Ground-state phase diagram of the 3-state Potts model on the rectangular lattice

The infinite rectangular lattice consists of the integer points (x, y), with metric R² = x² + 2y². Each site has one of 3 colours s, and H = Σ J δ(sᵢ, sⱼ), counting each pair once, with couplings labelled by symmetry class.

class | R² | example | pairs per site
1 | 1 | (0,0) to (1,0) | 1
2 | 2 | (0,0) to (0,1) | 1
5 | 6 | (0,0) to (2,1) | 2

Bound the ground-state energy per site, E₀, for all real J₁, J₂ and J₅.

With spatial averages P = ⟨δ(sᵢ, sⱼ)⟩, the energy per site is E = J₁P₁ + J₂P₂ + 2J₅P₅. An inequality that holds in every state of a small cluster can be averaged over all the cluster's symmetry images. That makes it a linear constraint on these moments in any configuration, periodic or not. Below, a, b, c, … are the values on a cluster's sites, in order, and brackets give the classes of their pairs.

On the parallelogram a (1,1), b (0,1), c (0,0), d (−1,0) [ab, cd in class 1; bc in 2; da in 5], one of a = b, b = c, c = d, d ≠ a must fail. Their failure rates obey 2(1 − P₁) + (1 − P₂) + (P₅) ≥ 1, or L₁ = 2 − 2P₁ − P₂ + P₅ ≥ 0.
On the parallelogram a (0,0), b (−1,0), c (1,1), d (0,1) [ab, cd in 1; da in 2; bc in 5], one of a = b, b = c, c = d, d ≠ a must fail. Their failure rates obey 2(1 − P₁) + (1 − P₅) + (P₂) ≥ 1, or L₂ = 2 − 2P₁ + P₂ − P₅ ≥ 0.
On (0,0), (1,0), (2,1) [ab in 1; bc in a further class 3, with R² = 3; ac in 5], weights 1, 1, −1 give ⟨Σ N²⟩ = 3 + 2P₁ − 2P₅ − 2P₃ ≥ 1, or 1 + P₁ − P₅ − P₃ ≥ 0. Here N is the total weight of the sites of one colour, and 3 integers with a given sum have the least Σ N² when as equal as possible. On the rectangle a (0,0), b (1,0), c (0,1), d (1,1) [ab, cd in 1; ac, bd in 2; ad, bc in 3], unit weights give ⟨Σ N²⟩ = 4 + 4P₁ + 4P₂ + 4P₃ ≥ 4+1+1, or −1 + 2P₁ + 2P₂ + 2P₃ ≥ 0. Adding these two with weights 2 and 1 cancels P₃ and leaves L₃ = 1 + 4P₁ + 2P₂ − 2P₅ ≥ 0.

These, with the obvious P₁ ≥ 0, P₂ ≥ 0, 1 − P₂ ≥ 0, P₅ ≥ 0 and 1 − P₅ ≥ 0, enclose a polytope with 10 vertices. As E is linear, its least value at a vertex bounds E₀ from below.

vertex | k with Lₖ = 0 | P₁ | P₂ | P₅ | E
I | 1, 2 | 1 | 1 | 1 | J₁ + J₂ + 2J₅
II | 1, 2 | 1 | 0 | 0 | J₁
III | – | 0 | 1 | 1 | J₂ + 2J₅
IV | – | 0 | 0 | 0 | 0
V | – | 0 | 1 | 0 | J₂
VI | 3 | 0 | 0 | 1/2 | J₅
VII | 1 | 1/2 | 1 | 0 | (J₁ + 2J₂)/2
VIII | 2 | 1/2 | 0 | 1 | (J₁ + 4J₅)/2
IX | 3 | 1/4 | 0 | 1 | (J₁ + 8J₅)/4
X | 3 | 0 | 1/2 | 1 | (J₂ + 4J₅)/2

Periodic structures realize these:
I: colour 1 everywhere.
II: colour 1 where y ≡ 0 mod 2; otherwise colour 2 (2-site cell).
III: colour 1 where x ≡ 0 mod 2; otherwise colour 2 (2-site cell).
IV: colour 1 where x + y ≡ 0 mod 2; otherwise colour 2 (2-site cell).
V: colour 1 where x ≡ 0 mod 3; colour 2 for 1; otherwise colour 3 (3-site cell).
VI: colour 1 where x − y ≡ 0 mod 3; colour 2 for 2; otherwise colour 3 (3-site cell).
VII: colour 1 where x ≡ 0, 1 mod 4; otherwise colour 2 (4-site cell).
VIII: colour 1 where x + 2y ≡ 0, 1 mod 4; otherwise colour 2 (4-site cell).
IX: colour 1 where x + 2y ≡ 0 mod 4; colour 2 for 1; otherwise colour 3 (4-site cell).
X: colour 1 where x + 2y ≡ 0 mod 4; colour 2 for 2; otherwise colour 3 (4-site cell).

As all 10 are realized, the bound is always exact. A realized vertex is a ground state wherever no adjacent vertex (in brackets) is lower, for example:
IV: J₁ ≥ 0 (II), J₂ ≥ 0 (V), J₅ ≥ 0 (VI).
V: J₅ ≥ 0 (III), J₂ ≤ 0 (IV), J₁ ≥ 0 (VII).
VI: J₅ ≤ 0 (IV), J₁ + 4J₅ ≥ 0 (IX), J₂ + 2J₅ ≥ 0 (X).
VII: J₁ + 4J₅ ≥ 0 (I), J₁ ≥ 2J₂ (II), J₁ ≤ 0 (V).
VIII: J₁ + 2J₂ ≥ 0 (I), J₁ ≥ 4J₅ (II), J₁ ≤ 0 (IX).
IX: J₁ + 4J₅ ≤ 0 (VI), J₁ ≥ 0 (VIII), 2J₂ ≥ J₁ (X).
X: J₂ ≥ 0 (III), J₂ + 2J₅ ≤ 0 (VI), J₁ ≥ 2J₂ (IX).

The last table starts from the box in which each moment has its own range, and admits the Lₖ by cluster size. It counts the region's vertices and those that a structure realizes. The searches whose results were kept took 0.08 s, with candidate clusters and inequalities already listed.

inequalities | vertices | realized | relative volume
none | 8 | 5 | 1.22
up to 4 sites | 10 | 10 | 1.00